Weighted clusters for the spin-1/2 Heisenberg model on a bond-depleted triangular lattice, J = (1, 1, 1, 1)

Spins 1/2 sit on an infinite triangular lattice with 1/3 of its bonds removed. Its 2D cell has four sites (A1, A2, B1, B2), and A2(−1,0) is A2 shifted by (−1,0) cells. Each cell's eight bonds form four symmetry classes:
class 1, J₁ = 1: A1–B1, A1–B2, A2–B1, A2–B2 (making squares)
class 2, J₂ = 1: A1–A2(−1,0), A1–A2(0,−1) (making chains)
class 3, J₃ = 1: B1–B2 (making dimers)
class 4, J₄ = 1: B1–B2(−1,1) (making dimers)
H = Σ J Sᵢ·Sⱼ counts each bond once, with ħ = 1. Bound the ground-state energy per site, e.

Bounds are rounded outwards (lower ones down, upper ones up). Unless stated otherwise, gaps and percentages come from the printed numbers.

Let c₁, c₂, c₃, c₄ be the means of ⟨S·S⟩ over each class. Then e = c₁ + 0.5 c₂ + 0.25 c₃ + 0.25 c₄. Adding angular momenta shows 2c₁ + 2c₂ ≥ −3/2 on a four-arm star (A1, B1, B2, A2(−1,0), A2(0,−1)) and 2c₁ + c₃ + c₄ ≥ −3/2 on a four-arm star (B1, A1, A2, B2, B2(−1,1)). Multiplying by 0.25 and 0.25 and summing gives e ≥ −0.7500.

Any state bounds e from above. These repeat a unit along the given cell vectors, perhaps with commuting or disjoint gates on top, so that interval arithmetic can evaluate them on the infinite lattice.
optimized unit | repeated by | e ≤
20 unentangled spins | (2,−3) (1,1) | −0.3375
20 spins with 40 commuting gates exp(−iθSᶻSᶻ), one a bond, in local axes | (2,−3) (1,1) | −0.4750
one 16-site cluster | (2,0) (0,2) | −0.4655
one 16-site and one 4-site cluster joined by four 4-site and one 3-site gate | (2,−3) (1,1) | −0.4997

For Anderson's cluster bound, spread one cell's total couplings, 4 for c₁, 2 for c₂, 1 for c₃ and 1 for c₄, over the matching terms in a cluster, to make an operator W. Averaged over its symmetry copies, ⟨W⟩ = 4e in the ground state, so e ≥ λ/4 for its lowest eigenvalue λ. The weights can be tuned, and other terms added with weights that cancel over equivalent places, since neither changes that average. These are six of 50 clusters tried with tuned weights, each the best trade-off of bound and simplicity in its size range, except III, picked as a weaker contrast:
I, A1 with two of its four neighbours and four further sites: A1, A2(−1,0), A2(0,−1), B1(0,−1), B2(−1,0), B1(−1,0), B2(0,−1)
II, a class-1 bond with its five neighbours and two further sites: A1, B1, B2, A2, A2(−1,0), A2(0,−1), B2(−1,1), A1(−1,1), B1(−1,1)
III, a class-4 bond with its six neighbours and two further sites: B1, B2(−1,1), B2, B1(−1,1), A1, A2, A1(−1,1), A2(−1,1), A1(0,1), A2(−1,0)
IV, a pentagon with six of its eight neighbours: A1, A2(−1,0), B2(−1,0), B1(0,−1), A2(0,−1), B1(−1,0), B2(0,−1), A1(−1,0), A1(0,−1), A1(1,−1), A1(−1,1)
V, B1 with its four neighbours and eight further sites: B1, B2, B2(−1,1), B1(−1,1), B1(1,−1), A1, A2, A1(−1,1), A2(−1,1), A1(0,1), A2(−1,0), A1(1,0), A2(0,−1)
VI, a class-3 bond with its four neighbours and ten further sites: B1, B2, A1, A2, B1(1,−1), B2(−1,1), B1(−1,1), B2(1,−1), A1(1,−1), A1(−1,1), A2(1,−1), A2(−1,1), A1(1,0), A1(0,1), A2(−1,0), A2(0,−1)

The table has certified lower bounds on e, with the number of free weights in brackets. The gap is from a row's best bound to the best trial state's energy, relative to that energy's magnitude, 0.4997.
cluster | sites | bonds by class | equal weights | tuned weights | added pair terms | added four-site terms | gap | seconds
I | 7 | 4+2+2+1 | −0.6886 | −0.6179 (1) | none free | none free | 24% | <0.1
II | 9 | 6+3+2+1 | −0.6762 | −0.5865 (8) | −0.5742 (19) | −0.5629 (110) | 13% | 1
III | 10 | 8+4+2+1 | −0.6612 | −0.6024 (1) | none free | none free | 21% | 0.2
IV | 11 | 8+4+2+1 | −0.6563 | −0.5715 (4) | −0.5583 (11) | −0.5545 (78) | 11% | 4
V | 13 | 8+6+2+2 | −0.6027 | −0.5611 (7) | −0.5476 (23) | not run | 9.6% | 3
VI | 16 | 12+8+3+2 | −0.5985 | −0.5521 (4) | −0.5445 (12) | not run | 9.0% | 23
On VI, tuned weights close 47% of the gap from −0.5985 and added pair terms 7.7%. The 9 sites of II beat the 10 of III by 0.0395.

Number the sites of VI from 1 to 16. Each row's terms share its weight evenly.
for | terms | equal weight | mean in a ground state of that W | tuned weight
c₁ | 1–3, 1–4, 2–3, 2–4 | 4/3 | −0.141 | 2.66
c₁ | 5–9, 5–11, 6–10, 6–12 | 4/3 | −0.011 | 1.06
c₁ | 7–10, 7–12, 8–9, 8–11 | 4/3 | −0.423 | 0.28
c₂ | 3–15, 3–16, 4–13, 4–14 | 1 | −0.389 | 1.51
c₂ | 9–16, 10–15, 11–13, 12–14 | 1 | −0.481 | 0.49
c₃ | 1–2 | 1/3 | −0.082 | 0.65
c₃ | 5–8, 6–7 | 2/3 | −0.112 | 0.35
c₄ | 1–6, 2–5 | 1 | −0.655 | 1
Equal weights let c₁ be −0.423 on 7–10 but −0.011 on the equivalent 5–9. Tuning gives these two terms the weights 0.070 and 0.27, and both means become −0.242 in a mixture of the tuned W's lowest states. For total Sᶻ = 0, 1, 2, 3, 4, W's lowest levels are −2.2084, −2.2084, −2.2006, −2.1333, −2.0628, and no other sector goes below the least of them. With these rounded weights, interval Cholesky factorization proves W ≥ −2.2084, so e ≥ −0.5521.

That optimum still tells apart operators that the lattice makes equivalent. Added terms equalize the sets (a), (b) and (c) in turn, each the best of up to four tried, using three of the eight further free weights.
set | added terms | mean just before its turn | weight
(a) | S·S on 3–9, 3–10, 4–11, 4–12 | 0.111 | −0.402
(a) | S·S on 13–14, 15–16 | 0.167 | 0.402
(b) | S·S on 3–4 | 0.164 | −0.165
(b) | S·S on 9–11, 10–12 | 0.222 | 0.165
(c) | S·S on 1–10, 1–12, 2–9, 2–11 | 0.056 | −0.364
(c) | S·S on 3–5, 3–6, 4–5, 4–6 | 0.082 | 0.364
The eight earlier weights are now 3.01, 0.768, 0.222, 1.847, 0.153, 0.69, 0.31, 1. With this rounding, W ≥ −2.1832, so e ≥ −0.5458, a gain of 0.0063. With unrounded weights, the three steps bring 54%, 28% and 18% of the gain. The table's −0.5445 comes from a separate certificate, with all twelve free weights tuned to seven decimals.

The best lower bound is the table's entry for VI with added pair terms, whose certificate isn't printed. So −0.5445 ≤ e ≤ −0.4997, which is 0.1622 to 0.2070 below the unentangled state's −0.3375. Diagonalizing 20 sites with periods (2,−3) (1,1) gives an uncertified −0.5313.
uncertified mean | optimum of cluster VI | best trial state | difference × coefficient in e
c₁ | −0.2579 | −0.2630 | −0.0051
c₂ | −0.3320 | −0.2741 | 0.0290
c₃ | −0.0629 | −0.0038 | 0.0148
c₄ | −0.4193 | −0.3953 | 0.0060
The last column adds up to 0.0447, which differs from cluster VI's gap of 0.0448 owing to rounding.

Retuning cluster V, without added terms, at other values of J₂ gives these bounds, beside its uncertified means:
J₂ | e ≥ | c₁ | c₂ | c₃ | c₄
0.25 | −0.4792 | −0.44 | −0.12 | 0.19 | −0.29
0.5 | −0.4970 | −0.42 | −0.16 | 0.17 | −0.32
0.75 | −0.5220 | −0.36 | −0.26 | 0.10 | −0.36
1.25 | −0.6097 | −0.20 | −0.41 | −0.15 | −0.47
1.5 | −0.6634 | −0.15 | −0.44 | −0.21 | −0.50
2 | −0.7784 | −0.11 | −0.47 | −0.26 | −0.53
Used as a trial state at another J₂, the original ground state has energy e + (0.5 c₂)(J₂ − 1), which can't be below that row's bound. Since e ≤ −0.4997, J₂ = 2 gives c₂ ≥ (−0.7784 + 0.4997)/0.5 ≥ −0.558 and J₂ = 0.25 gives c₂ ≤ (−0.4792 + 0.4997)/(−0.375) ≤ −0.054.